Weighted clusters for the spin-1/2 Heisenberg model in a field on the rhombus-decorated honeycomb lattice, h = 2

Spins 1/2 sit on the infinite honeycomb lattice with every bond replaced by two paths of two bonds. Its 2D cell has eight sites (A1, A2, B1 to B6), and B1(1,0) is B1 shifted by (1,0) cells. Each cell's twelve bonds are equivalent, with J = 1: A1–B1, A1–B2, A1–B3, A1–B4, A1–B5, A1–B6, A2–B1(1,0), A2–B2(1,0), A2–B3, A2–B4(0,1), A2–B5, A2–B6(0,1).
H = Σ J Sᵢ·Sⱼ − h Σ Sᶻᵢ counts each bond once, with h = 2 and ħ = 1. Bound the ground-state energy per site, e.

Bounds are rounded outwards (lower ones down, upper ones up), and the levels in the term-by-term sum down; a tiny safety margin can shift even round values. Gaps and percentages come from the printed numbers.

Let c be the mean of ⟨S·S⟩ over the bonds and m(A), m(B) those of ⟨Sᶻ⟩ over each letter's sites. Then e = 1.5 c − 0.5 m(A) − 1.5 m(B). Let each bond take the field (1/3)|J| from an A site and |J| from a B site. One bond splits by its total Sᶻ, with levels −0.25 ± √(13/36), −5/12, 11/12. Term by term, e ≥ −(3/2) × 0.851 = −1.2765.

Any state bounds e from above. These repeat a unit along the given cell vectors, perhaps with commuting or disjoint gates on top, so that interval arithmetic can evaluate them on the infinite lattice.
optimized unit | repeated by | e ≤
eight unentangled spins | (1,0) (0,1) | −0.875 + 10⁻⁶
eight spins with 12 commuting gates exp(−iθSᶻSᶻ), one a bond, in local axes | (1,0) (0,1) | −0.9766
one 16-site cluster | (1,0) (1,−2) | −0.9618
one 16-site cluster joined by three 4-site gates | (1,0) (1,−2) | −0.9879

For Anderson's cluster bound, spread one cell's total couplings, 12 for c, −4 for m(A) and −12 for m(B), over the matching terms in a cluster, to make an operator W. Averaged over its symmetry copies, ⟨W⟩ = 8e in the ground state, so e ≥ λ/8 for its lowest eigenvalue λ. The weights can be tuned, and other terms added with weights that cancel over equivalent places, since neither changes that average. These are six of 49 clusters tried with tuned weights, each the best trade-off of bound and simplicity in its size range, except V, picked as a weaker contrast:
I, a square with one of its eight neighbours: A1, B3, A2, B5, B4
II, A1 with five of its six neighbours and one further site: A1, B3, B4, B5, B6, B2, A2(−1,0)
III, A1 with its six neighbours and two further sites: A1, B1, B3, B4, B2, B5, B6, A2, A2(0,−1)
IV, A1 with its six neighbours and three further sites: A1, B1, B2, B3, B4, B5, B6, A2, A2(−1,0), A2(0,−1)
V, a dodecagon: A1, B1, A2(−1,0), B5(−1,0), A1(−1,0), B6(−1,0), A2(−1,−1), B1(0,−1), A1(0,−1), B5(0,−1), A2(0,−1), B6
VI, A1 with its six neighbours and seven further sites: A1, B1, B3, B4, B2, B5, B6, A2(−1,0), A2, A2(0,−1), B1(1,0), B1(1,−1), B2(1,0), B2(1,−1)

The table has certified lower bounds on e, with the number of free weights in brackets. The gap is from a row's best bound to the best trial state's energy, relative to that energy's magnitude, 0.9879.
cluster | sites | bonds | equal weights | tuned weights | added pair terms | added three-site terms | gap | seconds
I | 5 | 5 | −1.0489 | −1.0231 (7) | −1.0230 (15) | −1.0230 (27) | 3.6% | 0.2
II | 7 | 6 | −1.1228 | −1.0088 (6) | −1.0074 (20) | −1.0073 (56) | 2.0% | 0.5
III | 9 | 10 | −1.0249 | −0.9946 (4) | −0.9910 (16) | −0.9909 (61) | 0.30% | 2
IV | 10 | 12 | −1.0078 | −0.9909 (2) | −0.9909 (4) | −0.9909 (8) | 0.30% | 1
V | 12 | 12 | −1.0208 | none free | none free | none free | 3.3% | 0.4
VI | 14 | 16 | −1.0316 | −0.9908 (8) | −0.9907 (38) | not run | 0.28% | 13
On VI, tuned weights close 93% of the gap from −1.0316 and added pair terms 0.23%. The 10 sites of IV beat the 12 of V by 0.0299.

Number the sites of IV from 1 to 10. Each row's terms share its weight evenly.
for | terms | equal weight | mean in a ground state of that W | tuned weight
c | 1–2, 1–3, 1–4, 1–5, 1–6, 1–7 | 6 | −0.311 | 7.9
c | 2–9, 3–9, 4–8, 5–10, 6–8, 7–10 | 6 | −0.434 | 4.1
m(A) | 1 | −1 | −0.407 | −1.9
m(A) | 8, 9, 10 | −3 | −0.396 | −2.1
m(B) | 2, 3, 4, 5, 6, 7 | −12 | 0.432 | −12
Equal weights let c be −0.434 on 2–9 but −0.311 on the equivalent 1–2. Tuning gives these two terms the weights 0.68 and 1.3, and both means become −0.327 in a mixture of the tuned W's lowest states. For total Sᶻ = −1, 0, 1, 2, 3, W's lowest levels are −3.1990, −5.5875, −7.9285, −7.9236, −7.8644, and no other sector goes below the least of them. With these rounded weights, interval Cholesky factorization proves W ≥ −7.9286, so e ≥ −0.9911. The table's −0.9909 comes from a separate certificate, with the weights tuned to seven decimals.

The best lower bound is the table's entry for VI with added pair terms, whose certificate isn't printed. So −0.9907 ≤ e ≤ −0.9879, which is 0.1129 to 0.1157 below the unentangled state's −0.875. Diagonalizing 16 sites with periods (1,0) (1,−2) gives an uncertified −0.9929, which the lower bound rules out for the infinite lattice.
uncertified mean | optimum of cluster VI | best trial state | difference × coefficient in e
c | −0.3262 | −0.3253 | 0.0014
m(A) | −0.3552 | −0.3718 | 0.0083
m(B) | 0.4526 | 0.4573 | −0.0071
The last column adds up to 0.0026, which differs from cluster VI's gap of 0.0028 owing to rounding.

Retuning cluster IV, without added terms, at other values of h gives these bounds, beside its uncertified means:
h | e ≥ | c | m(A) | m(B)
0.5 | −0.6179 | −0.33 | −0.35 | 0.44
1 | −0.7415 | −0.33 | −0.35 | 0.45
1.5 | −0.8659 | −0.33 | −0.36 | 0.45
2.5 | −1.1168 | −0.32 | −0.34 | 0.45
3 | −1.2555 | −0.25 | −0.17 | 0.45
4 | −1.6251 | 0.14 | 0.38 | 0.49
Used as a trial state at another h, the original ground state has energy e + (−0.25 m(A) − 0.75 m(B))(h − 2), which can't be below that row's bound. Since e ≤ −0.9879, h = 2.5 gives 0.25 m(A) + 0.75 m(B) ≤ (−1.1168 + 0.9879)/(−0.5) ≤ 0.258 and h = 0.5 gives 0.25 m(A) + 0.75 m(B) ≥ (−0.6179 + 0.9879)/1.5 ≥ 0.246.